Moment hierarchy for the spin-1/2 XY model on the bond-decorated Union Jack lattice, J = (1, 1, 1)

Spins 1/2 with Pauli matrices X, Y, Z sit on the infinite Union Jack lattice with an extra site on every bond. Its 2D cell has eight sites (A, B, C1, C2, D1 to D4), and C1(−1,0) is C1 shifted by (−1,0) cells. Each cell's twelve bonds form three symmetry classes:
class 1, J₁ = 1: A–C1, A–C1(−1,0), A–C2, A–C2(0,1) (making a connected net)
class 2, J₂ = 1: A–D1, A–D2, A–D3, A–D4(−1,−1) (making four-arm stars)
class 3, J₃ = 1: B–D1, B–D2(0,1), B–D3(1,0), B–D4 (making four-arm stars)
H = Σ J (XᵢXⱼ + YᵢYⱼ) counts each bond once. Bound the ground-state energy per site, e.

Bounds and proved ranges are rounded outwards (lower ends down, upper ends up). Gaps and percentages come from the printed numbers.

Let t₁, t₂, t₃ be the means of ⟨XX + YY⟩ over each class. Then e = 0.5 t₁ + 0.5 t₂ + 0.5 t₃. Averaged over spin rotations about z, a bond has ⟨XX⟩ = ⟨YY⟩ = t/2. Squares give a first bound. Products are symmetrized, so that anticommuting strings cancel, and a string outside H is bounded by ±1.
Call A site 0 and C1, C2, C1(−1,0), C2(0,1), D1, D2, D3, D4(−1,−1) sites 1 to 8, with T₁ = X₀X₁+X₀X₂+X₀X₃+X₀X₄+Y₀Y₁+Y₀Y₂+Y₀Y₃+Y₀Y₄ and T₂ = X₀X₅+X₀X₆+X₀X₇+X₀X₈+Y₀Y₅+Y₀Y₆+Y₀Y₇+Y₀Y₈. For V = 12 + T₁ + T₂,
  0 ≤ V² = 144 + 24T₁ + 24T₂ + T₁² + 2T₁T₂ + T₂².
On average T₁ = 4t₁, T₂ = 4t₂, T₁² ≤ 40, T₁T₂ ≤ 32 and T₂² ≤ 40, so 96t₁ + 96t₂ ≥ −288.
Call B site 0 and D1, D4, D2(0,1), D3(1,0) sites 1 to 4, with T₁ = X₀X₁+X₀X₂+X₀X₃+X₀X₄+Y₀Y₁+Y₀Y₂+Y₀Y₃+Y₀Y₄. For V = 6.3 + T₁,
  0 ≤ V² = 39.69 + 12.6 T₁ + T₁².
On average T₁ = 4t₃ and T₁² ≤ 40, so 50.4 t₃ ≥ −79.69.
Multiplying by 0.005208 and 0.009921 and adding gives e ≥ −2.29051 + R, with the remainder R = 0.00004 t₁ + 0.00004 t₂ − 0.00002 t₃ (rounded away from zero). Since t₁ ≥ −2, t₂ ≥ −2 and t₃ ≤ 2, R ≥ −0.0002. So e ≥ −2.2908.

Any state bounds e from above. These repeat a unit along the given cell vectors, perhaps with commuting or disjoint gates on top, so that interval arithmetic can evaluate them on the infinite lattice.
optimized unit | repeated by | e ≤
eight unentangled spins | (1,0) (0,1) | −1.5 + 10⁻⁶
eight spins with 12 commuting gates exp(−iθSᶻSᶻ), one a bond, in local axes | (1,0) (0,1) | −1.6245
one 16-site cluster | (1,1) (1,−1) | −1.5983
one 16-site cluster joined by three 4-site gates | (1,1) (1,−1) | −1.6303

The matrix ⟨P†Q⟩ over any list of operators is positive semidefinite in every state. A ground state averaged over symmetries keeps its energy, so entries can be equated under translations and 8 point operations, and many vanish or coincide by spin symmetries and time reversal. Optimizing over the remaining entries, or moments, is a semidefinite program, whose dual certificate is verified in interval arithmetic. Lists are centred on A, B, C1 and D1, with 1 included, and reach is the sum of an operator's sites' distances from the centre, in bonds. For example, with A, C1, D1, C2 as sites 0 to 3, the matrix's real part includes
P \ Q | X₀ | X₁ | X₂ | iZ₀Y₂ | iZ₀Y₃
X₀ | 1 | (1/2)t₁ | (1/2)t₂ | (1/2)t₂ | (1/2)t₁
X₁ | (1/2)t₁ | 1 | ⟨X₁X₂⟩ | 0 | 0
X₂ | (1/2)t₂ | ⟨X₁X₂⟩ | 1 | −⟨Z₀Z₂⟩ | 0
iZ₀Y₂ | (1/2)t₂ | 0 | −⟨Z₀Z₂⟩ | 1 | ⟨Y₂Y₃⟩
iZ₀Y₃ | (1/2)t₁ | 0 | 0 | ⟨Y₂Y₃⟩ | 1

rung | operators added (how many at each centre) | moments | e ≥ | relative gap to −1.6303 | uncertified t₁, t₂, t₃ | seconds
1 | X, Y, Z to reach 1 (27+15+9+9); H's own bond strings to reach 1 (16+8+4+4) | 26 | −2.1214 | 30% | −1.41, −1.41, −1.41 | <0.1
2 | X, Y, Z to reach 4 (195+147+219+165); H's own bond strings to reach 3 (32+16+32+24) | 426 | −2.1214 | 30% | −1.41, −1.41, −1.41 | 0.4
3 | other Pauli strings on bonds to reach 1 (56+28+14+14) | 446 | −1.6980 | 4.2% | −1.11, −1.08, −1.20 | 0.8
4 | products of spins two steps apart to reach 2 (324+90+135+99) | 1255 | −1.6567 | 1.6% | −1.08, −1.06, −1.17 | 3
5 | X, Y, Z to reach 7 (675+627+567+483); H's own bond strings to reach 5 (112+72+60+44); other Pauli strings on bonds to reach 3 (112+56+112+84) | 3585 | −1.6537 | 1.4% | −1.08, −1.06, −1.17 | 40

Starting from rung 4's −1.6567, each group of operators is either dropped or extended by one shell, and the extensions' gains were used to choose rung 5:
operators | e ≥ if dropped | next reach (how many) | moments | e ≥ if extended
X, Y, Z | −1.6772 | 5 (363+315+279+219) | 1435 | −1.6560
H's own bond strings | −1.6585 | 5 (112+72+60+44) | 2047 | −1.6567
other Pauli strings on bonds | −1.6634 | 3 (112+56+112+84) | 2145 | −1.6566
products of spins two steps apart | −1.6980 | not run | – | –
Dropping products of spins two steps apart costs most, 0.0413 or 156% of that rung's gap. Of the extensions that were run, that of X, Y, Z gains most, 0.0007 or 2.7% of that rung's gap. Adding other Pauli strings on bonds gained 0.4234 at first, but only 0.0067 of that is lost by dropping them now.

Rung 5 raises the −2.2908 worked out above to −1.6537, with a separate certificate that isn't printed. So −1.6537 ≤ e ≤ −1.6303, which is 0.1303 to 0.1537 below the unentangled state's −1.5. Quantum Monte Carlo on 800 sites at temperature 1/10 gives an uncertified −1.6404 ± 0.0005, 57% of the way from the lower bound to the upper. Minimizing and maximizing a mean under rung 4 and e ≤ −1.6303 bounds it too.
symmetry-averaged mean | rung 5, uncertified | best trial state | proved range
t₁ | −1.079 | −1.065 | −1.141 to −0.966
t₂ | −1.059 | −1.039 | −1.148 to −0.922
t₃ | −1.170 | −1.157 | −1.211 to −1.088
XX on A–B (2 steps) | 0.414 | not run | 0.309 to 0.494
XX on A–A(1,0) (2 steps) | 0.427 | not run | 0.300 to 0.518
XX on A–D1(−1,0) (3 steps) | −0.448 | not run | −0.517 to −0.339
XX on A–D4 (3 steps) | −0.444 | not run | not run
XX on A–A(1,1) (4 steps) | 0.413 | not run | not run

At other values of J₃, rung 4 and a state with commuting gates, its repeating unit and angles chosen afresh for each row, give these bounds, beside the rung's uncertified means:
J₃ | e ≥ | e ≤ | relative gap | t₁ | t₂ | t₃ | XX on A–B
0.25 | −1.2235 | −1.2002 | 1.9% | −1.07 | −1.10 | −1.12 | 0.45
0.5 | −1.3660 | −1.3395 | 2.0% | −1.07 | −1.08 | −1.15 | 0.43
0.75 | −1.5107 | −1.4814 | 2.0% | −1.08 | −1.07 | −1.16 | 0.42
1.25 | −1.8035 | −1.7683 | 2.0% | −1.08 | −1.05 | −1.18 | 0.41
1.5 | −1.9509 | −1.9127 | 2.0% | −1.09 | −1.04 | −1.18 | 0.41
2 | −2.2474 | −2.2022 | 2.1% | −1.09 | −1.03 | −1.19 | 0.40